Ground-state bootstrap of a Kerr oscillator with one- and two-photon driving

A bosonic mode a has, with no cut-off on the number of quanta,
  H = a†²a² − 3a†a − (a† + a) + (a†² + a²).
Bound its lowest eigenvalue E₀ on both sides.

Bounds, including derived ones, are rounded outwards (lower ones down, upper ones up). Widths and growth factors come from the printed numbers, and keep two significant digits.

Means are taken in a ground state, averaged over complex conjugation, so they are real. The equation of motion is
  [a, H] = 2a†a² + 2a† − 3a − 1
For y(m, n) = ⟨a†ᵐaⁿ⟩, stationarity is the recursion
  2(m − n) y(m + 1, n + 1) − 2n y(m + 1, n − 1) + (m − n)(m + n − 4) y(m, n) + 2m y(m − 1, n + 1) + n y(m, n − 1) − m y(m − 1, n) − n(n − 1) y(m, n − 2) + m(m − 1) y(m − 2, n) = 0
Some of its first cases, as ⟨[O, H]⟩ = 0, are
  O = a: 2⟨a†a²⟩ − ⟨a⟩ − 1 = 0
  O = a²: 4⟨a†a³⟩ − 4⟨a²⟩ + 4⟨a†a⟩ − 2⟨a⟩ + 2 = 0
  O = a†a²: 2⟨a†²a³⟩ − 2⟨a³⟩ + 3⟨a†a²⟩ + ⟨a²⟩ − 2⟨a†a⟩ + 2⟨a⟩ = 0
  O = a³: 6⟨a†a⁴⟩ − 3⟨a³⟩ + 6⟨a†a²⟩ − 3⟨a²⟩ + 6⟨a⟩ = 0
No operator lowers the ground energy, so ⟨O†[H, O]⟩ ≥ 0:
  O = a: −2⟨a†²a²⟩ − 2⟨a²⟩ + 3⟨a†a⟩ + ⟨a⟩ ≥ 0
  O = a†: 2⟨a†²a²⟩ + 2⟨a²⟩ + ⟨a†a⟩ − ⟨a⟩ − 3 ≥ 0
  O = a†a: −4⟨a²⟩ + ⟨a⟩ ≥ 0
  O = a²: −4⟨a†³a³⟩ − 4⟨a†a³⟩ + 4⟨a†²a²⟩ + 2⟨a†a²⟩ − 2⟨a²⟩ ≥ 0
  O = a†²: 4⟨a†³a³⟩ + 4⟨a†a³⟩ + 20⟨a†²a²⟩ − 2⟨a†a²⟩ + 10⟨a²⟩ + 8⟨a†a⟩ − 4⟨a⟩ − 8 ≥ 0

For a short certificate, H equals −7.36 + v†Gv, where the positive pivots of G's Gaussian elimination show that it is a sum of squares:
  v = (a², a†a, a†², a, a†, 1), G = [0.23135, −0.1682, 0, −0.1666, −0.02629, 1.014; −0.1682, 0.7212, 0.1682, 0.21486, −0.03337, −2.029; 0, 0.1682, 0.04745, 0.02629, −0.01489, −0.3622; −0.1666, 0.21486, 0.02629, 0.13763, 0.0118, −0.9334; −0.02629, −0.03337, −0.01489, 0.0118, 0.00937, −0.00345; 1.014, −2.029, −0.3622, −0.9334, −0.00345, 7.25573], pivots ≈ 0.23, 0.60, 2.1×10⁻⁴, 0.0030, 0.0013, 0.023
So E₀ ≥ −7.36.

By themselves, squares O†O with O above degree 2 add nothing, since their leading terms can't cancel. They count in the rows that impose both ⟨O†O⟩ ≥ 0 and ⟨O†[H, O]⟩ ≥ 0. The table has the least and greatest ⟨H⟩ that the constraints allow, for all O up to a degree, from exactly checked semidefinite duals. The width between them is relative to 0.559, the best upper bound's gain over the best coherent state, whose energy is about −6.5.

constraints | free moments | lower | upper | width | seconds
squares only | 8 | −7.326 | none | — | 0.01
both, degree 2 | 7 | −7.293 | −3.816 | 6.2 | 0.02
both, degree 3 | 10 | −7.147 | −6.374 | 1.4 | 0.04
both, degree 4 | 13 | −7.05907 | −6.970 | 0.16 | 0.07
both, degree 5 | 16 | −7.058919077 | −7.058900 | 3.4×10⁻⁵ | 0.1
both, degree 6 | 19 | −7.058919077 | −7.058919076 | 1.8×10⁻⁹ | 0.3

A trial state with 70 oscillator states gives E₀ ≤ −7.058919076. With constraints left out at degree 5, and a looser tolerance that alone can cost up to 6×10⁻⁹, each bound's distance from the opposite end of the best interval, [−7.058919077, −7.058919076], grows by the factor in brackets:

restriction | lower | upper
O above degree 2 only annihilates | −7.116 (×5.7×10⁷) | −6.817 (×13000)
O above degree 2 has at most one creation operator | −7.058978 (×59000) | −6.991 (×3600)
⟨O†[H, O]⟩ ≥ 0 only to degree 4, stationarity kept | −7.058919082 (×6.0) | −6.997 (×3200)
⟨O†O⟩ only to degree 4 | −7.058919082 (×6.0) | −7.037 (×1100)

With ⟨H⟩ at most the trial state's energy, the constraints bound other means, beside uncertified values.

mean of | certified at degree 5 | an optimum with squares only
a†a | [2.66630, 2.66631] | 2.72
a†²a² | [5.74437, 5.74438] | 5.76
a† + a | [0.69738, 0.69739] | 0.70
a†² + a² | [−4.10700, −4.10699] | −4.22

The best coherent state, rounded to a = 0.3 + 1.6i, gives E₀ ≤ −6.467. On the Fock states |0⟩, |2⟩, |3⟩, |4⟩, |5⟩,
  H = [0, √2, 0, 0, 0; √2, −4, −√3, 2√3, 0; 0, −√3, −3, −2, 2√5; 0, 2√3, −2, 0, −√5; 0, 0, 2√5, −√5, 5],
and the vector (−0.21, 1, 0.58, −0.44, −0.3) gives E₀ ≤ −6.81. The ratio ⟨a†²a²⟩/⟨a†a⟩² is in [0.8080, 0.8081], so the number distribution is narrower than Poisson's.